# Aronszajn's intermediate Hamiltonians, which keep a few squares of a positive perturbation: 5 electrons in 4 orbitals of the radical [C]#COC with its C1–C2–O angle at 80°

The radical C₃H₃O (SMILES [C]#COC, with its heavy atoms numbered from the left), with its C1–C2–O angle set to 80°. Bond lengths in Å: C1–C2 1.23. We keep 5 electrons in 4 localized ROHF/6-31G* orbitals of the doublet, and freeze the other 24. Filled in the mean field: 1 = sp(C1), 2 = π(C1–C2). Half filled: 3 = sp(C2). Empty: 4 = π*(C1–C2). The exchange integrals (pq|pq) listed below are rounded up, to keep the repulsion positive.

H = Σ h_pq E_pq + ½ Σ (pq|rs) (E_pq E_rs − δ_qr E_ps), where E_pq = a†_p↑ a_q↑ + a†_p↓ a_q↓. It is defined by these rounded integrals, in units of 10 millihartree, with h_pq = h_qp and (pq|rs) = (qp|rs) = (rs|pq). Any others are zero.
h11 = −214, h22 = −209, h33 = −186, h44 = −180, h13 = −1, h24 = −11
(11|11) = 64, (11|22) = 40, (11|33) = 27, (11|44) = 45, (22|22) = 49, (22|33) = 42, (22|44) = 49, (33|33) = 60, (33|44) = 42, (44|44) = 51
(12|12) = 3, (13|13) = 1, (14|14) = 7, (23|23) = 3, (24|24) = 14, (34|34) = 4
(11|13) = 3, (11|24) = 13, (22|24) = −1, (33|13) = −3, (33|24) = −11, (44|24) = 1
(12|14) = 4, (13|24) = 2, (14|34) = −1, (23|34) = −2

Proved bounds are rounded outwards, and the gaps between them come from the printed numbers. Means, estimates and other approximate numbers below are rounded one at a time, so a list of them can miss its exact total in the last digit, and one that shows as zero may just be small.

Let E be the lowest energy of 5 electrons in a doublet. The plan is to write H = B + V, where B's spectrum is known and V is positive, and then to keep just enough of V. We use the whole space to decide what to keep. But the proof needs V's action on only a few states, so it also works when there are infinitely many, provided that B has only finitely many levels, and no continuum, below E. Write n1 = E_11, T12 = E_12 + E_21 and so on.

## A trial state

H is small enough to diagonalize numerically, so we use the ground state and its energy to choose a short trial state, allowing up to nine configurations and 30 determinants in all. For an upper bound, mix these configurations, where |22↑0⟩ means a†_1↑ a†_1↓ a†_2↑ a†_2↓ a†_3↑ acting on the vacuum, and so on:
φ1 = |22↑0⟩
φ2 = |20↑2⟩
φ3 = |02↑2⟩
φ4 = |2↑↑↓⟩ − 2|2↑↓↑⟩ + |2↓↑↑⟩
φ5 = |↑↑2↓⟩ − |↑↓2↑⟩
The determinant |22↑0⟩ has the energy −2·214 − 2·209 − 186 + 64 + 49 + 4·40 + 2·27 + 2·42 − 2·3 − 1 − 3 = −631. By the Slater–Condon rules, the lower triangle of ⟨φi|H + 631|φj⟩ is
φ1: 0
φ2: 14, 71
φ3: 7, 3, 96
φ4: 6, −6, 0, 165
φ5: −4, −4, 0, 3, 146
Take ψ = 50 φ1 − 9 φ2 − 3 φ3 − 2 φ4 + φ5. Then ⟨ψ|H + 631|ψ⟩ = −8873 and ⟨ψ|ψ⟩ = 2616, so E ≤ −631 − 8873/2616 ≤ −634.39.

## Choosing the solvable part

Taking V to be the whole repulsion would leave a lowest energy of about −1039, which is far too low. So put only the repulsion of the density's fluctuation into V. That is ½ Σ (pq|rs) δE_pq δE_rs, with each δE measured from its mean in φ1, and an exact Cholesky factorization shows that it is a sum of squares. What it leaves of H is
−554 − 16.5 n1 − 23.5 n2 − 22 n3 + 12 n4 + 2.5 T13 + T24
Squaring a_p ± a_q and its adjoint bounds each ±T_pq by n_p + n_q, by 4 − n_p − n_q, and so by 2. Use the first if φ1 has fewer than two electrons in p and q, the second if it has more, and otherwise 2. Putting those squares into V too leaves
B = −566 − 14 n1 − 23.5 n2 − 19.5 n3 + 12 n4

From here on, measure energies from −631, so that the upper bound from ψ is −3.39. With the occupations written in a row, the lowest of B's 20 doublet levels are
−35 for 1220, −29.5 for 2210, −25.5 for 2120, −9 for 0221, −3.5 for 1211 (two states), 0.5 for 1121 (two states), 2 for 2201, 6 for 2111 (two states)
Each square that we keep will have rank one, so adding it to B can lift only one level past a given energy. So a tight bound needs a square for each level of B below E. If no level lies between E and the energy of ψ, that is six squares.

## Keeping one square

Since V = H − B is positive, the Cauchy–Schwarz inequality gives V ≥ V|ψ⟩⟨ψ|V/⟨ψ|V|ψ⟩. More generally, for several states u,
V ≥ Σ V|u_j⟩ (S⁻¹)_jk ⟨u_k|V, with S_jk = ⟨u_j|V|u_k⟩,
because the difference is (1 − R)† V (1 − R), for R = Σ |u_j⟩ (S⁻¹)_jk ⟨u_k|V. Call B plus the right-hand side H′. It acts on each u just as H does, so it is best to start with a good trial state.
For the normalized ψ, V has a mean of about 23.4, and Vψ has a length of about 27.1, with 89% of its weight on 2210 and 9.8% on 2012, leaving out any smaller parts.

The lowest levels of H′ are now about −35.00, −25.50 and −9.00. In its lowest state, the part of V that has been left out has a mean of about 62.99.

## The second square

Let w be the lowest state of H′, normalized, and V′ the part of V that is left out. Adding a state χ to the u raises the energy of w by ⟨χ|V′|w⟩²/⟨χ|V′|χ⟩, but the lowest level can't rise past the present second one. For each new square, we evaluate that formula for every configuration of up to six determinants that the u don't already span. The leading candidates are those in the top three, either by that formula or by their weight in w. Here are the leading candidates out of 20 configurations, with computed values.

|22↑0⟩: weight 0.000 in w, raises its energy by 0.58, new lowest level −34.65
|20↑2⟩: weight 0.000 in w, raises its energy by 0.00, new lowest level −35.00
|↑220⟩: weight 1.000 in w, raises its energy by 62.99, new lowest level −25.50
|↑↓2↑⟩ − |↓↑2↑⟩: weight 0.000 in w, raises its energy by 6.51, new lowest level −32.62
2|↑↑2↓⟩ − |↑↓2↑⟩ − |↓↑2↑⟩: weight 0.000 in w, raises its energy by 7.62, new lowest level −32.69

Take χ1 = |↑220⟩. For the normalized χ1, V has a mean of about 63.0, and Vχ1 has a length of about 71.4, with 78% of its weight on 1220, 18% on 1121 and 3.8% on 1022, leaving out any smaller parts.

The lowest levels of H′ are now about −25.50, −9.71 and −9.00. In its lowest state, the part of V that has been left out has a mean of about 35.50.

## The third square

|22↑0⟩: weight 0.000 in w, raises its energy by 0.00, new lowest level −25.50
|220↑⟩: weight 0.000 in w, raises its energy by 0.11, new lowest level −25.46
|2↑20⟩: weight 1.000 in w, raises its energy by 35.50, new lowest level −9.71
|202↑⟩: weight 0.000 in w, raises its energy by 2.38, new lowest level −24.33
|0↑22⟩: weight 0.000 in w, raises its energy by 0.49, new lowest level −25.36

Take χ2 = |2↑20⟩. For the normalized χ2, V has a mean of about 35.5, and Vχ2 has a length of about 37.8, with 88% of its weight on 2120, 5.7% on 2021 and 3.4% on 0122, leaving out any smaller parts.

The lowest levels of H′ are now about −9.71, −9.44 and −3.50. In its lowest state, the part of V that has been left out has a mean of about 35.19.

## The fourth square

|↑↓2↑⟩ − |↓↑2↑⟩: weight 0.232 in w, raises its energy by 11.43, new lowest level −9.44
2|↑↑2↓⟩ − |↑↓2↑⟩ − |↓↑2↑⟩: weight 0.345 in w, raises its energy by 22.73, new lowest level −9.44
|↑022⟩: weight 0.006 in w, raises its energy by 6.70, new lowest level −9.44

Take χ3 = 2|↑↑2↓⟩ − |↑↓2↑⟩ − |↓↑2↑⟩. For the normalized χ3, V has a mean of about 71.0, and Vχ3 has a length of about 79.4, with 81% of its weight on 1121, 11% on 1022 and 8.6% on 1220, leaving out any smaller parts.

The lowest levels of H′ are now about −9.44, −5.65 and −3.50. In its lowest state, the part of V that has been left out has a mean of about 97.50.

## The fifth square

|202↑⟩: weight 0.002 in w, raises its energy by 0.37, new lowest level −9.30
|↑2↓↑⟩ − |↓2↑↑⟩: weight 0.000 in w, raises its energy by 0.63, new lowest level −9.35
|022↑⟩: weight 0.942 in w, raises its energy by 97.38, new lowest level −5.65
|0↑22⟩: weight 0.000 in w, raises its energy by 8.42, new lowest level −7.51

Take χ4 = |022↑⟩. For the normalized χ4, V has a mean of about 105.0, and Vχ4 has a length of about 109.8, with 92% of its weight on 0221 and 8.0% on 0122, leaving out any smaller parts.

The lowest levels of H′ are now about −5.65, −3.52 and −3.50. In its lowest state, the part of V that has been left out has a mean of about 34.28.

## The sixth square

|22↑0⟩: weight 0.001 in w, raises its energy by 0.49, new lowest level −5.42
2|2↑↑↓⟩ − |2↑↓↑⟩ − |2↓↑↑⟩: weight 0.004 in w, raises its energy by 0.23, new lowest level −5.60
|↑↓2↑⟩ − |↓↑2↑⟩: weight 0.672 in w, raises its energy by 33.86, new lowest level −3.52
|↑022⟩: weight 0.002 in w, raises its energy by 0.96, new lowest level −5.20

Take χ5 = |↑↓2↑⟩ − |↓↑2↑⟩. For the normalized χ5, V has a mean of about 56.0, and Vχ5 has a length of about 60.2, with 87% of its weight on 1121, 10% on 1220 and 2.3% on 1022, leaving out any smaller parts.

The lowest levels of H′ are now about −3.52, −3.50 and −3.46. In its lowest state, the part of V that has been left out has a mean of about 38.30.
The lowest level is now within about 12% of the upper bound, which is our rule for stopping.

## Proving the bound

Completing squares in two different orders shows that the number of levels of H′ below L is the number of levels of B below L, less the number of negative eigenvalues of the Weinstein–Aronszajn matrix
W_jk = S_jk + ⟨u_j|V (B − L)⁻¹ V|u_k⟩.
Take L = −3.52, which has four levels of B below it. With the states as written, and not normalized, the lower triangle of W is about
ψ: −130.1
χ1: 76.46, 168.6
χ2: 0, 0, −15.96
χ3: −348.8, −1041, 0, 8003
χ4: 0, 0, 84.58, 0, −574.5
χ5: 160.0, 403.4, 0, −656.5, 0, 1672
Gaussian elimination in exact arithmetic, on the unrounded matrix, gives pivots of about −130, 214, −16, 1662, −126 and −1279, of which four are negative. So H′ has no level below L, and E ≥ −631 − 3.52 = −634.52.

## Result

So −634.52 ≤ E ≤ −634.39 is proved for this Hamiltonian. The window is 0.13 wide (about 1.3 millihartree), against the 3.39 by which the upper bound lies below the mean-field determinant. Diagonalizing in floating point gives E ≈ −634.42, which isn't part of the proof.

# The same method for 5 electrons in 4 orbitals of the radical [C]#COC with its C1–C2–O angle at 120°

The radical C₃H₃O (SMILES [C]#COC, with its heavy atoms numbered from the left), with its C1–C2–O angle set to 120°. Bond lengths in Å: C1–C2 1.23; C2–O 1.30. We keep 5 electrons in 4 localized ROHF/6-31G* orbitals of the doublet, and freeze the other 24. Filled in the mean field: 1 = sp(C1), 2 = π(C1–C2). Half filled: 3 = p(C1) − sp(C2) − p(O). Empty: 4 = π*(C1–C2). The exchange integrals (pq|pq) listed below are rounded up, to keep the repulsion positive.

H = Σ h_pq E_pq + ½ Σ (pq|rs) (E_pq E_rs − δ_qr E_ps), where E_pq = a†_p↑ a_q↑ + a†_p↓ a_q↓. It is defined by these rounded integrals, in units of 10 millihartree, with h_pq = h_qp and (pq|rs) = (qp|rs) = (rs|pq). Any others are zero.
h11 = −220, h22 = −211, h33 = −186, h44 = −178, h13 = 1, h24 = −14
(11|11) = 63, (11|22) = 41, (11|33) = 31, (11|44) = 44, (22|22) = 49, (22|33) = 42, (22|44) = 49, (33|33) = 50, (33|44) = 43, (44|44) = 51
(12|12) = 4, (13|13) = 3, (14|14) = 6, (23|23) = 2, (24|24) = 14, (34|34) = 3
(11|13) = −5, (11|24) = 12, (22|24) = −1, (33|13) = 3, (33|24) = −7
(12|14) = 4, (13|24) = −3, (14|34) = 1, (23|34) = −1

Let E be the lowest energy of 5 electrons in a doublet.

## A trial state

H is small enough to diagonalize numerically, so we use the ground state and its energy to choose a short trial state, allowing up to nine configurations and 30 determinants in all. For an upper bound, mix these configurations, where |22↑0⟩ means a†_1↑ a†_1↓ a†_2↑ a†_2↓ a†_3↑ acting on the vacuum, and so on:
φ1 = |22↑0⟩
φ2 = |20↑2⟩
φ3 = |02↑2⟩
φ4 = |↑↑2↓⟩ − |↑↓2↑⟩
φ5 = |↑220⟩
φ6 = |2↑↑↓⟩ − |2↑↓↑⟩
φ7 = |↑202⟩
The determinant |22↑0⟩ has the energy −2·220 − 2·211 − 186 + 63 + 49 + 4·41 + 2·31 + 2·42 − 2·4 − 3 − 2 = −639. By the Slater–Condon rules, the lower triangle of ⟨φi|H + 639|φj⟩ is
φ1: 0
φ2: 14, 77
φ3: 6, 4, 108
φ4: 6, 6, 0, 150
φ5: 1, 0, −1, −36, 25
φ6: 3, −1, 4, −3, −3, 70
φ7: −1, 0, 0, 2, 3, 0, 69
Take ψ = 100 φ1 − 17 φ2 − 5 φ3 − 6 φ4 − 12 φ5 − 5 φ6 + 2 φ7. Then ⟨ψ|H + 639|ψ⟩ = −34723 and ⟨ψ|ψ⟩ = 10584, so E ≤ −639 − 34723/10584 ≤ −642.28.

## Choosing the solvable part

Taking V to be the whole repulsion would leave a lowest energy of about −1058, which is far too low. So put only the repulsion of the density's fluctuation into V. That is ½ Σ (pq|rs) δE_pq δE_rs, with each δE measured from its mean in φ1, and an exact Cholesky factorization shows that it is a sum of squares. What it leaves of H is
−559 − 19 n1 − 23.5 n2 − 19 n3 + 14 n4 − 5.5 T13
Squaring a_p ± a_q and its adjoint bounds each ±T_pq by n_p + n_q, by 4 − n_p − n_q, and so by 2. Use the first if φ1 has fewer than two electrons in p and q, the second if it has more, and otherwise 2. Putting those squares into V too leaves
B = −581 − 13.5 n1 − 23.5 n2 − 13.5 n3 + 14 n4

From here on, measure energies from −639, so that the upper bound from ψ is −3.28. With the occupations written in a row, the lowest of B's 20 doublet levels are
−29.5 for 2210, −29.5 for 1220, −19.5 for 2120, −2 for 2201, −2 for 1211 (two states), −2 for 0221
Each square that we keep will have rank one, so adding it to B can lift only one level past a given energy. So a tight bound needs a square for each level of B below E. If no level lies between E and the energy of ψ, that is three squares.

## Keeping one square

For the normalized ψ, V has a mean of about 23.6, and Vψ has a length of about 26.9, with 90% of its weight on 2210 and 8.7% on 2012, leaving out any smaller parts.

The lowest levels of H′ are now about −29.50, −19.50 and −3.34. In its lowest state, the part of V that has been left out has a mean of about 54.38.

## The second square

Here are the leading candidates out of 20 configurations, with computed values.

|22↑0⟩: weight 0.014 in w, raises its energy by 9.73, new lowest level −23.56
|220↑⟩: weight 0.000 in w, raises its energy by 0.00, new lowest level −29.50
|↑220⟩: weight 0.986 in w, raises its energy by 54.36, new lowest level −19.50
2|↑↑2↓⟩ − |↑↓2↑⟩ − |↓↑2↑⟩: weight 0.000 in w, raises its energy by 5.66, new lowest level −27.58

Take χ1 = |↑220⟩. For the normalized χ1, V has a mean of about 54.5, and Vχ1 has a length of about 62.2, with 77% of its weight on 1220, 17% on 1121 and 5.1% on 1022, leaving out any smaller parts.

The lowest levels of H′ are now about −19.50, −3.98 and −3.30. In its lowest state, the part of V that has been left out has a mean of about 26.50.

## The third square

|22↑0⟩: weight 0.000 in w, raises its energy by 0.00, new lowest level −19.50
|220↑⟩: weight 0.000 in w, raises its energy by 0.03, new lowest level −19.49
|2↑20⟩: weight 1.000 in w, raises its energy by 26.50, new lowest level −3.98
|202↑⟩: weight 0.000 in w, raises its energy by 1.81, new lowest level −18.49
|0↑22⟩: weight 0.000 in w, raises its energy by 0.37, new lowest level −19.39

Take χ2 = |2↑20⟩. For the normalized χ2, V has a mean of about 26.5, and Vχ2 has a length of about 28.6, with 86% of its weight on 2120, 6.0% on 2021, 4.4% on 0122 and 2.0% on 0221, leaving out any smaller parts.

The lowest levels of H′ are now about −3.98, −3.30 and −3.28. In its lowest state, the part of V that has been left out has a mean of about 28.05.

## The fourth square

|22↑0⟩: weight 0.006 in w, raises its energy by 8.64, new lowest level −3.36
2|2↑↑↓⟩ − |2↑↓↑⟩ − |2↓↑↑⟩: weight 0.011 in w, raises its energy by 0.17, new lowest level −3.94
|↑↓2↑⟩ − |↓↑2↑⟩: weight 0.211 in w, raises its energy by 10.22, new lowest level −3.33
2|↑↑2↓⟩ − |↑↓2↑⟩ − |↓↑2↑⟩: weight 0.278 in w, raises its energy by 17.15, new lowest level −3.36

Take χ3 = 2|↑↑2↓⟩ − |↑↓2↑⟩ − |↓↑2↑⟩, which raises the energy of w the most, since we choose by that while the second level is below the upper bound. For the normalized χ3, V has a mean of about 64.0, and Vχ3 has a length of about 71.4, with 81% of its weight on 1121, 11% on 1022 and 7.5% on 1220, leaving out any smaller parts.

The lowest levels of H′ are now about −3.36, −3.28 and −2.00. In its lowest state, the part of V that has been left out has a mean of about 0.48.
The lowest level is now within about 12% of the upper bound, which is our rule for stopping.

## Proving the bound

Take L = −3.37, which has three levels of B below it. With the states as written, and not normalized, the lower triangle of W is about
ψ: −308
χ1: −47.4, 5.83
χ2: 0, 0, −1.13
χ3: −251, −258, 0, 2552
Gaussian elimination in exact arithmetic, on the unrounded matrix, gives pivots of about −308, 13, −1.1 and −918, of which three are negative. So H′ has no level below L, and E ≥ −639 − 3.37 = −642.37.

## Result

So −642.37 ≤ E ≤ −642.28 is proved for this Hamiltonian. The window is 0.09 wide (about 0.90 millihartree), against the 3.28 by which the upper bound lies below the mean-field determinant. Diagonalizing in floating point gives E ≈ −642.30, which isn't part of the proof.

# The same method for 5 electrons in 4 orbitals of the radical [C]#COC with its C1–C2–O angle at 160°

The radical C₃H₃O (SMILES [C]#COC, with its heavy atoms numbered from the left), with its C1–C2–O angle set to 160°. Bond lengths in Å: C1–C2 1.23. We keep 5 electrons in 4 localized ROHF/6-31G* orbitals of the doublet, and freeze the other 24. Filled in the mean field: 1 = sp(C1), 2 = π(C1–C2). Half filled: 3 = π′(C1–C2). Empty: 4 = π*(C1–C2). The exchange integrals (pq|pq) listed below are rounded up, to keep the repulsion positive.

H = Σ h_pq E_pq + ½ Σ (pq|rs) (E_pq E_rs − δ_qr E_ps), where E_pq = a†_p↑ a_q↑ + a†_p↓ a_q↓. It is defined by these rounded integrals, in units of 10 millihartree, with h_pq = h_qp and (pq|rs) = (qp|rs) = (rs|pq). Any others are zero.
h11 = −222, h22 = −211, h33 = −204, h44 = −181, h13 = 1, h24 = −17
(11|11) = 63, (11|22) = 39, (11|33) = 39, (11|44) = 46, (22|22) = 50, (22|33) = 44, (22|44) = 48, (33|33) = 46, (33|44) = 44, (44|44) = 51
(12|12) = 3, (13|13) = 4, (14|14) = 7, (23|23) = 2, (24|24) = 14, (34|34) = 2
(11|13) = −3, (11|24) = 12, (22|13) = 1, (22|24) = −3, (33|13) = 1, (33|24) = −1, (44|24) = 1
(12|14) = 4, (13|24) = −2

Let E be the lowest energy of 5 electrons in a doublet.

## A trial state

H is small enough to diagonalize numerically, so we use the ground state and its energy to choose a short trial state, allowing up to nine configurations and 30 determinants in all. For an upper bound, mix these configurations, where |22↑0⟩ means a†_1↑ a†_1↓ a†_2↑ a†_2↓ a†_3↑ acting on the vacuum, and so on:
φ1 = |22↑0⟩
φ2 = |20↑2⟩
φ3 = |02↑2⟩
φ4 = |↑↑2↓⟩ − |↑↓2↑⟩
φ5 = |2↑↑↓⟩ − |2↓↑↑⟩
The determinant |22↑0⟩ has the energy −2·222 − 2·211 − 204 + 63 + 50 + 4·39 + 2·39 + 2·44 − 2·3 − 4 − 2 = −647. By the Slater–Condon rules, the lower triangle of ⟨φi|H + 647|φj⟩ is
φ1: 0
φ2: 14, 81
φ3: 7, 3, 96
φ4: 4, 4, 0, 118
φ5: 2, −6, 8, 0, 104
Take ψ = 100 φ1 − 16 φ2 − 6 φ3 − 3 φ4 − 2 φ5. Then ⟨ψ|H + 647|ψ⟩ = −29962 and ⟨ψ|ψ⟩ = 10318, so E ≤ −647 − 29962/10318 ≤ −649.90.

## Choosing the solvable part

Taking V to be the whole repulsion would leave a lowest energy of about −1085, which is far too low. So put only the repulsion of the density's fluctuation into V. That is ½ Σ (pq|rs) δE_pq δE_rs, with each δE measured from its mean in φ1, and an exact Cholesky factorization shows that it is a sum of squares. What it leaves of H is
−571 − 17.5 n1 − 23.5 n2 − 19 n3 + 14 n4 − T13 − T24
Squaring a_p ± a_q and its adjoint bounds each ±T_pq by n_p + n_q, by 4 − n_p − n_q, and so by 2. Use the first if φ1 has fewer than two electrons in p and q, the second if it has more, and otherwise 2. Putting those squares into V too leaves
B = −577 − 16.5 n1 − 23.5 n2 − 18 n3 + 14 n4

From here on, measure energies from −647, so that the upper bound from ψ is −2.90. With the occupations written in a row, the lowest of B's 20 doublet levels are
−29.5 for 1220, −28 for 2210, −22.5 for 2120, 1 for 0221, 2.5 for 1211 (two states), 4 for 2201
Each square that we keep will have rank one, so adding it to B can lift only one level past a given energy. So a tight bound needs a square for each level of B below E. If no level lies between E and the energy of ψ, that is three squares.

## Keeping one square

For the normalized ψ, V has a mean of about 22.9, and Vψ has a length of about 26.3, with 89% of its weight on 2210 and 9.9% on 2012, leaving out any smaller parts.

The lowest levels of H′ are now about −29.50, −22.50 and −2.92. In its lowest state, the part of V that has been left out has a mean of about 41.48.

## The second square

Here are the leading candidates out of 20 configurations, with computed values.

|22↑0⟩: weight 0.000 in w, raises its energy by 0.50, new lowest level −29.20
|220↑⟩: weight 0.000 in w, raises its energy by 0.00, new lowest level −29.50
|↑220⟩: weight 1.000 in w, raises its energy by 41.48, new lowest level −22.50
|↑↓2↑⟩ − |↓↑2↑⟩: weight 0.000 in w, raises its energy by 4.69, new lowest level −27.17
|↑022⟩: weight 0.000 in w, raises its energy by 5.23, new lowest level −26.33

Take χ1 = |↑220⟩. For the normalized χ1, V has a mean of about 41.5, and Vχ1 has a length of about 47.4, with 77% of its weight on 1220, 14% on 1121 and 8.7% on 1022, leaving out any smaller parts.

The lowest levels of H′ are now about −22.50, −5.01 and −2.88. In its lowest state, the part of V that has been left out has a mean of about 24.50.

## The third square

|22↑0⟩: weight 0.000 in w, raises its energy by 0.00, new lowest level −22.50
|220↑⟩: weight 0.000 in w, raises its energy by 0.00, new lowest level −22.50
|2↑20⟩: weight 1.000 in w, raises its energy by 24.50, new lowest level −5.01
|022↑⟩: weight 0.000 in w, raises its energy by 0.23, new lowest level −22.45
|0↑22⟩: weight 0.000 in w, raises its energy by 0.76, new lowest level −22.18

Take χ2 = |2↑20⟩. For the normalized χ2, V has a mean of about 24.5, and Vχ2 has a length of about 25.9, with 90% of its weight on 2120, 7.3% on 0122 and 2.4% on 0221, leaving out any smaller parts.

The lowest levels of H′ are now about −5.01, −2.88 and −2.64. In its lowest state, the part of V that has been left out has a mean of about 16.53.

## The fourth square

|22↑0⟩: weight 0.028 in w, raises its energy by 1.60, new lowest level −4.20
|↑↓2↑⟩ − |↓↑2↑⟩: weight 0.191 in w, raises its energy by 6.42, new lowest level −3.11
2|↑↑2↓⟩ − |↑↓2↑⟩ − |↓↑2↑⟩: weight 0.178 in w, raises its energy by 10.17, new lowest level −2.97

Take χ3 = 2|↑↑2↓⟩ − |↑↓2↑⟩ − |↓↑2↑⟩. For the normalized χ3, V has a mean of about 49.5, and Vχ3 has a length of about 52.9, with 89% of its weight on 1121, 5.4% on 1220 and 5.4% on 1022, leaving out any smaller parts.

The lowest levels of H′ are now about −2.97, −2.64 and −2.08. In its lowest state, the part of V that has been left out has a mean of about 0.54.
The lowest level is now within about 12% of the upper bound, which is our rule for stopping.

## Proving the bound

Take L = −2.97, which has three levels of B below it. With the states as written, and not normalized, the lower triangle of W is about
ψ: −475.9
χ1: 70.59, 9.776
χ2: 0, 0, −0.8774
χ3: −369.9, −144.1, 0, 1641
Gaussian elimination in exact arithmetic, on the unrounded matrix, gives pivots of about −476, 20, −0.88 and −27, of which three are negative. So H′ has no level below L, and E ≥ −647 − 2.97 = −649.97.

## Result

So −649.97 ≤ E ≤ −649.90 is proved for this Hamiltonian. The window is 0.07 wide (about 0.70 millihartree), against the 2.9 by which the upper bound lies below the mean-field determinant. Diagonalizing in floating point gives E ≈ −649.92, which isn't part of the proof.